Seven neutrons in the 0j15/2 shell with a Gaussian force: bounds on the lowest I = 1/2 level

Seven neutrons occupy one j = 15/2 orbit, a finite basis of 16 states. In MeV,
H = −2 n₀ − 0.45 n₂ − 0.24 n₄ − 0.15 n₆ − 0.1 n₈ − 0.06 n₁₀ − 0.03 n₁₂ − 0.01 n₁₄,
where n_J counts the pairs of angular momentum J = 0, 2, …, 14. The pair energies come, scaled and rounded, from an attraction ∝ exp(−r²/μ²) in even partial waves, and a repulsion half as strong in odd ones, with μ = 0.5 in units of the oscillator length. Bound E, the lowest of the four levels with total spin I = 1/2.

Bounds are rounded outwards (lower ones down, upper ones up), and the certificate's collected terms down. Gaps and percentages come from the printed numbers.

⟨H⟩ depends only on the mean n_J ≥ 0, so minimizing it under any conditions that every state obeys bounds E from below. There are 7·6/2 = 21 pairs, so E ≥ 21·(−2) = −42. Written as a sum over pairs, I² fixes X = 6 n₂ + 20 n₄ + 42 n₆ + 72 n₈ + 110 n₁₀ + 156 n₁₂ + 210 n₁₄ at I(I + 1) + 7·5·j(j + 1) = 3/4 + 8925/4 = 2232. These sum rules give −20.85, at n₀ = 363/35 and n₁₄ = 372/35.

The square of the rank-k multipole operator (k = 2, …, 15) can't be negative. Recoupled into pairs, it is G_k = 7 + 2 Σ R_k(J) n_J ≥ 0, with R_k(J) = −16{15/2 15/2 J; 15/2 15/2 k} (a 6j symbol). With v particles unpaired (the seniority), the quasi-spin Casimir gives n₀ = (7 − v)(11 − v)/32. The levels divide into 2 with v = 5 and 2 with v = 7, so n₀ ≤ 3/8.

Of these 15 inequalities the minimum violates eight. Each step imposes the violated one that raises the bound most. Only the closest runners-up are named, and bounds come from the unrounded minima.
1. Imposing n₀ ≤ 3/8 gives E ≥ −5.49, at n₀ = 3/8, n₂ ≈ 10.29 and n₁₄ ≈ 10.33. In its place, G₁₅ (which was −14) would give −7.95, G₇ (which was −17) would give −10.29 and G₃ (which was −20) would give −10.91.
2. G₁₅ ≈ 7 − 2 n₀ − 1.3725 n₂ − 0.5635 n₄ − 0.1342 n₆ − 0.0175 n₈ − 0.0011 n₁₀ − 3×10⁻⁵ n₁₂ − 2×10⁻⁷ n₁₄ is −7.87 there. Imposing G₁₅ ≥ 0 gives E ≥ −3.73, at n₀ = 3/8, n₂ ≈ 3.78, n₆ ≈ 7.90 and n₁₄ ≈ 8.94. In its place, G₃ (which was −15) would give −4.03, G₅ (which was −11) would give −4.85 and G₁₀ (which was −2.3) would give −5.23.
3. G₄ = 7 + (529074 n₀ + 297882 n₂ − 57214 n₄ − 233478 n₆ − 82278 n₈ + 179010 n₁₀ + 85722 n₁₂ − 248430 n₁₄)/264537 is −3.36 there. Imposing G₄ ≥ 0 gives E ≥ −3.71, at n₀ = 3/8, n₂ ≈ 4.13, n₆ ≈ 3.72, n₈ ≈ 4.58 and n₁₄ ≈ 8.20. In its place, G₇ (which was −1.5) would give −3.72.
4. G₅ = 7 − (25194 n₀ + 9386 n₂ − 8758 n₄ − 7462 n₆ + 6738 n₈ + 4914 n₁₀ − 9438 n₁₂ + 11154 n₁₄)/12597 is −4.33 there. Imposing G₅ ≥ 0 gives E ≥ −3.70, at n₀ = 3/8, n₂ ≈ 3.979, n₆ ≈ 5.637, n₈ ≈ 1.878, n₁₂ ≈ 1.508 and n₁₄ ≈ 7.623.
5. G₃ = 7 − (881790 n₀ + 642694 n₂ + 194470 n₄ − 236642 n₆ − 400722 n₈ − 164970 n₁₀ + 294294 n₁₂ + 248430 n₁₄)/440895 is −0.12 there. Imposing G₃ ≥ 0 gives E ≥ −3.69, at n₀ = 3/8, n₂ ≈ 3.944, n₆ ≈ 5.603, n₈ ≈ 1.964, n₁₂ ≈ 1.523 and n₁₄ ≈ 7.590. In its place, G₇ (which was −0.099) would give −3.70.
6. G₇ ≈ 7 − 2 n₀ + 0.0706 n₂ + 0.7365 n₄ − 0.6279 n₆ + 0.0953 n₈ + 0.3192 n₁₀ − 0.4519 n₁₂ − 0.3395 n₁₄ is −0.0676 there. Imposing G₇ ≥ 0 gives E ≥ −3.69, at n₀ = 3/8, n₂ ≈ 3.93, n₄ ≈ 0.0481, n₆ ≈ 5.56, n₈ ≈ 1.98, n₁₂ ≈ 1.52 and n₁₄ ≈ 7.59.
Now all 15 hold, and G₁₅ is no longer tight. For a certificate, subtract the conditions with rounded multipliers, collect terms, and give all 21 pairs the lowest coefficient:
H ≥ H − 1.3724 (3/8 − n₀) − 0.0040649 G₄ − 0.054281 G₅ − 0.092906 G₃ − 0.024822 G₇ − 0.001878 (X − 2232)
≥ 2.4445 − 0.2918 n₀ − 0.2918 n₂ − 0.2918 n₄ − 0.2918 n₆ − 0.2918 n₈ − 0.2909 n₁₀ − 0.2918 n₁₂ − 0.2918 n₁₄
≥ 2.4445 − 21·0.2918 ≥ −3.69.
Leaving out one group at a time, the linear program falls to −6.46 without seniority, to −5.23 without the odd-rank G_k and to −3.70 without the even-rank G_k.

Trial states in this sector bound E from above. One of greatest G₂, with n_J ≈ 0.15, 1.57, 2.40, 3.15, 3.04, 2.46, 3.27, 4.97, gives E ≤ −2.64. The best I = 1/2 vector in 468 determinants (0.2 s), with n_J ≈ 0.37, 1.54, 1.61, 3.03, 3.68, 2.29, 4.31, 4.17, gives E ≤ −2.96. The best vector's excess of 0.73 MeV over −3.69 comes from the certificate's terms (multiplier times value in the unrounded state), led by 0.092906·3.89 for G₃ (50%), 0.054281·4.70 for G₅ (35%), 0.024822·3.37 for G₇ (11%) and 0.0040649·4.35 for G₄ (2%). The other 2% is rounding and smaller terms.

For O of the form a†a†a† (T1) or a†a†a (T2), the three-body terms of O†O + OO† ≥ 0 cancel, which leaves 40 matrix conditions on the n_J, of size ≤ 8. Step 6 violates 28, above all T2 at rank 7/2. That one implies −97 n₀ − 17 n₂ + 121 n₄ − 19 n₆ + 51 n₈ + 41 n₁₀ − 4 n₁₂ − 25 n₁₄ ≥ 0, where step 6 has −298, and this cut alone gives −3.62. With all 40, a minimum (uncertified) has n_J ≈ 0.38, 2.91, 1.55, 2.92, 2.63, 2.02, 2.86, 5.73.
conditions | E ≥ | gap | time
sum rules | −20.85 | 899% | <1 ms
linear program | −3.69 | 37% | 2 ms
+ T1 | −3.60 | 32% | 30 ms
+ T2 | −3.40 | 22% | 80 ms
Gaps to the upper bound are shares of the 1.99 MeV spread of the pair energies. So −3.40 ≤ E ≤ −2.96 MeV, with the lower bound from the T2 row, whose own certificate isn't printed.

Adding ⟨H⟩ ≤ −2.96 and extremizing each n_J encloses its mean in the true lowest state.
J | linear program | + T1, T2
0 | 0.00 to 0.38 | 0.08 to 0.38
2 | 0.00 to 4.70 | 0.52 to 3.37
4 | 0.00 to 7.51 | 0.16 to 4.79
6 | 0.00 to 7.47 | 0.27 to 5.45
8 | 0.00 to 8.06 | 0.84 to 5.71
10 | 0.00 to 10.54 | 0.99 to 7.34
12 | 0.00 to 10.84 | 1.53 to 7.71
14 | 0.00 to 8.24 | 1.31 to 6.13